Bounds on ground-state correlations in the extended Hubbard model on the sawtooth chain at n = 1

Spin-½ electrons move on an infinite one-dimensional lattice with sites A and B in each cell. Each cell's bonds, with the far end's cell offset in brackets, are of two types:
  α (base): A–A(1)
  β (teeth): A–B, B–A(1)
Coordination numbers are 4 for A, and 2 for B.

  H = Σ_bonds [−t T_ij + V q_i q_j] + Σ_sites (U/2) q_i²,

with T_ij = Σ_σ (c†_iσ c_jσ + h.c.) and q_i = n_i − 1. Here t = 1, V = 1 and U = 2. There is n = 1 electron per site, and e is the ground-state energy per site. What can be proved about ⟨q(B0)²⟩ and ⟨q(A0) q(A1)⟩ and about other local means, in any ground state averaged over the translations and point symmetries of H? Sites are named by position, so B1 is site B of cell 1.

Bounds and proved ranges are rounded outwards (lower ends down, upper ends up). Percentages and ratios come from the printed numbers.

Averaging also over spin rotations changes none of the means bounded here. The state's expectation values (moments) have the given density, and obey four more kinds of constraint. Minimizing and maximizing a mean over all symmetric moments that do so is a semidefinite program, whose dual certifies the range.

Positivity: ⟨O†O⟩ ≥ 0 for every O on one bond, and for all linear combinations of the following. Operators are taken from windows: those of radius 0 to 4, counted in bonds, around the site B0 hold 1, 3, 7, 11 and 15 sites. The largest supplies c_i; b_i. That of radius 1 supplies S_i; {n_i, n_i²}; c_i c_i; c†_i c_j; c_i c_j; q_i c_j; S_i c_j; c†_i c_j c_j; S_i S_j; c†_i c_j c_k; S_i b_j; q_i q_j c_k. Here a pair i, j is a bond; a triple i, j, k is any three connected sites; b_iσ = (2n_i,−σ − 1)c_iσ; S is the spin. Adjoints and all spin components are included. Positivity is also imposed for all O on the sites A0 B0 A1, B0 A1 B1, A0 A1 B1 and A0 A1 A2. These involve 624 moments and give e ≥ −1.2674.

Energy: a ground state lies below every trial state. Uncorrelated sites, filled at random so as to minimize just the on-site terms, have energy 0. A Hartree–Fock state with no appreciable local spins and about equal densities on equivalent sites gives e ≤ −1.2121. Matrix-product states of bond dimension 16 and 40 give e ≤ −1.2405 and −1.2408. So the moments' energy is held below −1.2408.

Stationarity: ⟨[H, O]⟩ = 0 for every number-conserving O. A search among O of low degree gave eight independent equations with no new moments, raising the bound to −1.2673. An example follows. We write X_ij = Σ_σ (c†_iσ c_jσ + h.c.)(n_i,−σ − ½).
O = Σ_σ c†_iσ c_jσ − h.c., with i = B1, j = A1, gives after merging equivalent terms
  −2⟨q(A1)⟩ + 2⟨q(B1)⟩ + ⟨T(A1,B1)⟩ − ⟨X(A1,B1)⟩ + ⟨X(B1,A1)⟩ − ⟨T(A1,A2)⟩ + ⟨T(A0,B1)⟩ + ⟨T(B0,B1)⟩ − ⟨q(A0) T(A1,B1)⟩ − ⟨q(B0) T(A1,B1)⟩ = 0.
From the best trial state's unrounded means these terms are about 0.27, 0.27, 1.13, 0.08, 0.11, −0.71, −0.29, −0.67, 0.12 and −0.31, which cancel to two decimals. Without stationarity, the moments found at the lowest and highest ⟨q(B0)²⟩ make it −0.27 and 0.10.

Stability: the state is a ground state of H − μN for some chemical potential μ, so ⟨O†[H − μN, O]⟩ ≥ 0. This is imposed for linear combinations of one-site operators from the window of radius 1. Since μ is unknown, they have to conserve N. For Hermitian O it is the sum rule ⟨[O, [H, O]]⟩ ≥ 0:
  O = q(B0) gives 2⟨T(A0,B0)⟩ ≥ 0.

The table has the proved ranges as constraints are added, and then as some are weakened again.
constraints | ⟨q(B0)²⟩ | ⟨q(A0) q(A1)⟩ | seconds
single bonds and energy | 0.005 to 0.999 | −0.985 to 0.798 | <0.1
positivity and energy | 0.266 to 0.515 | −0.246 to 0.027 | 2
+ stationarity | 0.304 to 0.495 | −0.225 to 0.009 | 2
+ stability | 0.304 to 0.495 | −0.225 to 0.009 | 2
all four, with the mean-field ceiling −1.2121 | 0.276 to 0.550 | −0.280 to 0.053 | 2
no energy ceiling | 0.000 to 1.000 | −0.935 to 1.000 | 2
no energy ceiling and no stability | 0.000 to 1.000 | −0.935 to 1.000 | 2
For ⟨q(B0)²⟩, stationarity narrows the range by 23%. With no ceiling it is 5.2 times as wide. For ⟨q(A0) q(A1)⟩, stationarity narrows the range by 14%. With no ceiling it is 8.3 times as wide.

With all constraints, and P_ij = c†_i↑ c†_i↓ c_j↓ c_j↑ + h.c., the proved ranges are these, beside uncertified values.
mean | bonds apart | proved range | best trial state | mean field
⟨q(A0)⟩ | 0 | −0.178 to −0.042 | −0.135 | −0.152
⟨q(B0)⟩ | 0 | 0.042 to 0.178 | 0.135 | 0.152
⟨q(B0)²⟩ | 0 | 0.304 to 0.495 | 0.423 | 0.512
⟨q(A0)²⟩ | 0 | 0.401 to 0.553 | 0.488 | 0.512
⟨T(A0,B0)⟩ | 1 | 0.991 to 1.189 | 1.133 | 1.164
⟨T(A0,A1)⟩ | 1 | 0.524 to 0.854 | 0.711 | 0.697
⟨S(A0)·S(A1)⟩ | 1 | −0.125 to 0.015 | −0.047 | −0.046
⟨S(A0)·S(B0)⟩ | 1 | −0.195 to −0.093 | −0.136 | −0.127
⟨q(A0) q(A1)⟩ | 1 | −0.225 to 0.009 | −0.065 | −0.038
⟨q(A0) q(B0)⟩ | 1 | −0.243 to −0.124 | −0.175 | −0.192
⟨P(A0,B0)⟩ | 1 | 0.051 to 0.187 | 0.126 | 0.169
⟨P(A0,A1)⟩ | 1 | −0.059 to 0.160 | 0.049 | 0.061

The sign of the spin correlation is antiferromagnetic for ⟨S(A0)·S(B0)⟩, and left open for ⟨S(A0)·S(A1)⟩. The ranges prove, for instance, ⟨q(B0)⟩ > ⟨q(A0)⟩ and ⟨T(A0,B0)⟩ > ⟨T(A0,A1)⟩. They exclude the mean-field value of ⟨q(B0)²⟩. The energy itself is known to 2.1% of the 1.2408 gained over the uncorrelated sites: −1.2673 ≤ e ≤ −1.2408.